Delsarte–Yudin and Cohn–Woo three-point bounds for 33 particles on the sphere S³ with the exponential repulsion exp(−4r)

N = 33 classical particles lie on the unit sphere in ℝ⁴, and r is the chord between two. The energy E sums exp(−4r) over all 528 pairs, and E₀ is its minimum.

Bounds are rounded outwards (lower ones down, upper ones up). The percentages that pairs and triples leave or close come from the printed bounds, and shares of the slack are rounded so that they add up.

Write exp(−4r) as f(t), with t = x·y = 1 − r²/2. The zonal polynomials of S³ are P₁ = t, P₂ = (4t² − 1)/3, P₃ = 2t³ − t, P₄ = (16t⁴ − 12t² + 1)/5, P₅ = (16t⁵ − 16t³ + 3t)/3, P₆ = (64t⁶ − 80t⁴ + 24t² − 1)/7, P₇ = 16t⁷ − 24t⁵ + 10t³ − t, … By the addition theorem, each structure factor S_k = 1 + (2/33) Σ_pairs P_k(t) is a sum of squares. For h = Σ c_k P_k,
E = 544.5 c₀ − 16.5 h(1) + Σ_pairs (f − h) + 16.5 Σ_(k≥1) c_k S_k,
so E₀ ≥ 544.5 c₀ − 16.5 h(1) if h ≤ f and c₁, c₂, … ≥ 0.

Where should h touch f? The uniform moments are ⟨t^j⟩ = 0, 1/4, 0, 1/8, 0, 5/64, 0, … If S₁ to S_m vanished, a particle's 32 partners would have Σ t^j = 33⟨t^j⟩ − 1 = −1, 29/4, −1, 25/8, −1, 101/64, −1, … up to j = m. Rule m, the Gauss or Radau quadrature for these sums, puts w partners at each root t of a polynomial. As f's derivatives are nonnegative, its Hermite interpolant there is an h ≤ f. Each has c_k ≥ 0, and proves E₀ ≥ 16.5 Σ w f. The last column is the rule's own 1 + Σ w P_(m+1)(t), which no real configuration can make negative. All entries are calculated from the unrounded t and w.
m | polynomial | t (w) | f(t) | lower bound | S_(m+1)
1 | 32t + 1 | −1/32 (32) | 0.003200 | 1.68 | −9.6
2 | (t + 1)(124t − 25) | −1 (6.2), 0.202 (25.8) | 0.0003355, 0.006380 | 2.75 | −10
3 | 112t² + 12t − 25 | −0.529 (15.25), 0.422 (16.75) | 0.0009165, 0.01355 | 3.977 | −4.5
4 | (t + 1)(150t² − 26t − 25) | −1 (2.08), −0.331 (16.78), 0.504 (13.14) | 0.0003355, 0.001466, 0.01861 | 4.453 | −3.8
5 | 38t³ + 12t² − 15t − 2 | −0.749 (6.67), −0.126 (14.85), 0.559 (10.48) | 0.0005636, 0.002474, 0.02336 | 4.7085 | −0.74
6 | (t + 1)(208t³ + 42t² − 78t − 7) | −1 (0.52), −0.680 (7.31), −0.087 (14.06), 0.566 (10.11) | 0.0003355, 0.0006536, 0.002742, 0.02406 | 4.7324 | 2.8
At m = 7, 48t⁴ + 160t³ + 24t² − 60t − 7 has a root outside (−1, 1). Rule 6 has S₈ = 4.5, S₉ = −1.9, S₁₀ = 0.068, S₁₁ = 1.0, S₁₂ = 1.3. Imposing S_k ≥ 0 up to k = 22 gives 4.7408.

For an explicit h of degree 6, round the nodes to −1, −0.7, −0.7, −0.1, −0.1, 0.55, 0.55 (doubled where h is tangent). Calculated unrounded and shown to 7 decimals, f's divided differences are
order 0: 0.0003355, 0.0006263, 0.0006263, 0.0026506, 0.0026506, 0.0224889, 0.0224889
order 1: 0.0009696, 0.0013587, 0.0033738, 0.0071482, 0.0305204, 0.0948216
order 2: 0.0012971, 0.0033586, 0.0062906, 0.0359573, 0.0989248
order 3: 0.0022905, 0.0048868, 0.0237333, 0.0968732
order 4: 0.0028848, 0.0150772, 0.0585119
order 5: 0.0078661, 0.0347477
order 6: 0.017343
h = 0.0003355 + 0.0009696(t + 1) + 0.0012971(t + 1)(t + 0.7) + 0.0022905(t + 1)(t + 0.7)² + 0.0028848(t + 1)(t + 0.7)²(t + 0.1) + 0.0078661(t + 1)(t + 0.7)²(t + 0.1)² + 0.017343(t + 1)(t + 0.7)²(t + 0.1)²(t − 0.55)
= 0.0034685 + 0.0093519t + 0.0134743t² + 0.0209917t³ + 0.0398124t⁴ + 0.0434193t⁵ + 0.017343t⁶
= 0.0131686 + 0.0334163 P₁ + 0.0398168 P₂ + 0.0322055 P₃ + 0.019216 P₄ + 0.0081411 P₅ + 0.0018969 P₆.
Here f − h = (t + 1)(t + 0.7)²(t + 0.1)²(t − 0.55)² f⁽⁷⁾(ξ)/5040 ≥ 0, h(1) = 0.147861 and E₀ ≥ 4.730.

Could real particles follow rule 6? Call its shells A, B, C, D. The polynomials ℓ_a = Σ ℓ_ak P_k that are 1 on shell a and 0 on the others are −0.0368 − 0.2737 P₁ − 0.3316 P₂ − 1.0947 P₃, 0.3426 − 0.1182 P₁ + 1.6561 P₂ + 2.1169 P₃, 0.3009 − 0.6492 P₁ − 2.3645 P₂ − 1.4144 P₃, 0.3933 + 1.0411 P₁ + 1.04 P₂ + 0.3922 P₃. Sums of their products would be uniform averages, so a pair in shell c, at t, would carry 33 Σ ℓ_ak ℓ_bk P_k(t)/n_k − ℓ_a(1)δ_bc − ℓ_b(1)δ_ac triangles with the other sides a and b, where n_k = 1, 4, 9, 16 counts harmonics. The table uses the unrounded t and ℓ, and takes each triangle on one of its sides.
ab on c | Gram determinant | count
AA on A | −4 | 0.832
AB on A | −2.824 | −1.915
AC on A | −1.182 | 1.977
AD on A | −0.188 | −1.373
BB on A | −1.852 | 4.572
BC on A | −0.59 | −5.413
BD on A | −0.013 | 10.065
CC on A | −0.031 | 15.885
CD on A | −0.229 | 1.609
DD on A | −1.281 | −0.189
BB on B | −1.019 | −0.878
BC on B | −0.014 | 2.711
BD on B | 0.278 | 4.15
CC on B | 0.511 | 6.65
CD on B | 0.277 | 5.082
DD on B | −0.539 | 0.163
CC on C | 0.976 | 4.669
CD on C | 0.673 | 4.342
DD on C | 0.296 | 3.069
DD on D | 0.402 | 4.739
The count is negative for AB on A, AD on A, BC on A, DD on A and BB on B. The count is positive, although a negative determinant forbids the triangle, for AA on A, AC on A, BB on A, BD on A, CC on A, CD on A, BC on B and DD on B.

For three distinct particles x, y, z let u = x·y, v = x·z, p = y·z − uv and q = (1 − u²)(1 − v²). The zonal polynomials of the azimuths about x become Q₀ = 1, Q₁ = p, Q₂ = (3p² − q)/2, Q₃ = (5p³ − 3pq)/2, Q₄ = (35p⁴ − 30p²q + 3q²)/8, Q₅ = (63p⁵ − 70p³q + 15pq²)/8, … Averaged over triples, M_k[i, j] = 31⟨u^i v^j Q_k⟩ + ⟨u^(i+j) (1 − u²)^k⟩ is positive semidefinite, by the same addition theorem, and the Gram determinant requires q ≥ p². A semidefinite program adds this up to total degree D, and interval arithmetic verifies its bound.
D | moments | nearest shells t (w) with w > 0.06, uncertified | lower bound | seconds
12 | 101 | …, −0.71 (4.7), −0.31 (5.6), −0.02 (10.3), 0.55 (3.3), 0.58 (6.6) | 4.7419 | 0.9
14 | 146 | …, −0.26 (7.1), −0.01 (8.1), 0.23 (0.6), 0.57 (9.1), 0.63 (0.6) | 4.7475 | 3.4
16 | 203 | …, −0.38 (3.1), −0.16 (7.8), 0.06 (5.4), 0.46 (0.7), 0.58 (9.1) | 4.7499 | 23

The best of 1000 numerical descents has, numerically, 5 kinds of site (12 + 8 + 6 + 6 + 1), with t from −0.906 to 0.610. Its verified energy gives 4.7499 ≤ E₀ ≤ 4.7760. Random positions average 9.352, so the correlation energy (the amount that the upper bound saves) is 4.576. Pairs alone leave 0.77% of the correlation energy. Triples close 3.1% of that at D = 12, 19.0% at D = 14 and 25.9% at D = 16, leaving 0.57%.

At D = 14 the gain over pairs (uncertified) falls to 14% without M₁, 44% without M₂, 40% without M₃ and 95% without M₅. It stays above 95% without any one of q ≥ p², M₀ and M₄. These tests don't cover the other constraints. At D = 16, S₁ to S₁₀ are 0, 0, 0, 0, 0.0012, 0.030, 3.6, 2.1, 0.28, 0.25 in the relaxed optimum (where 0 means under 10⁻⁴) and 9.4×10⁻⁷, 4.1×10⁻⁵, 0.0033, 0.018, 0.011, 0.14, 3.5, 1.8, 0.13, 0.95 in the trial. On the trial, the certificate's slack comes from penalized triangles (51%), M₂ (21%), M₄ (9%), M₃ (7%) and smaller terms (12%). No pair's slack can exceed the gap, so interval bounds on it show that a ground state has every r ≥ 0.34.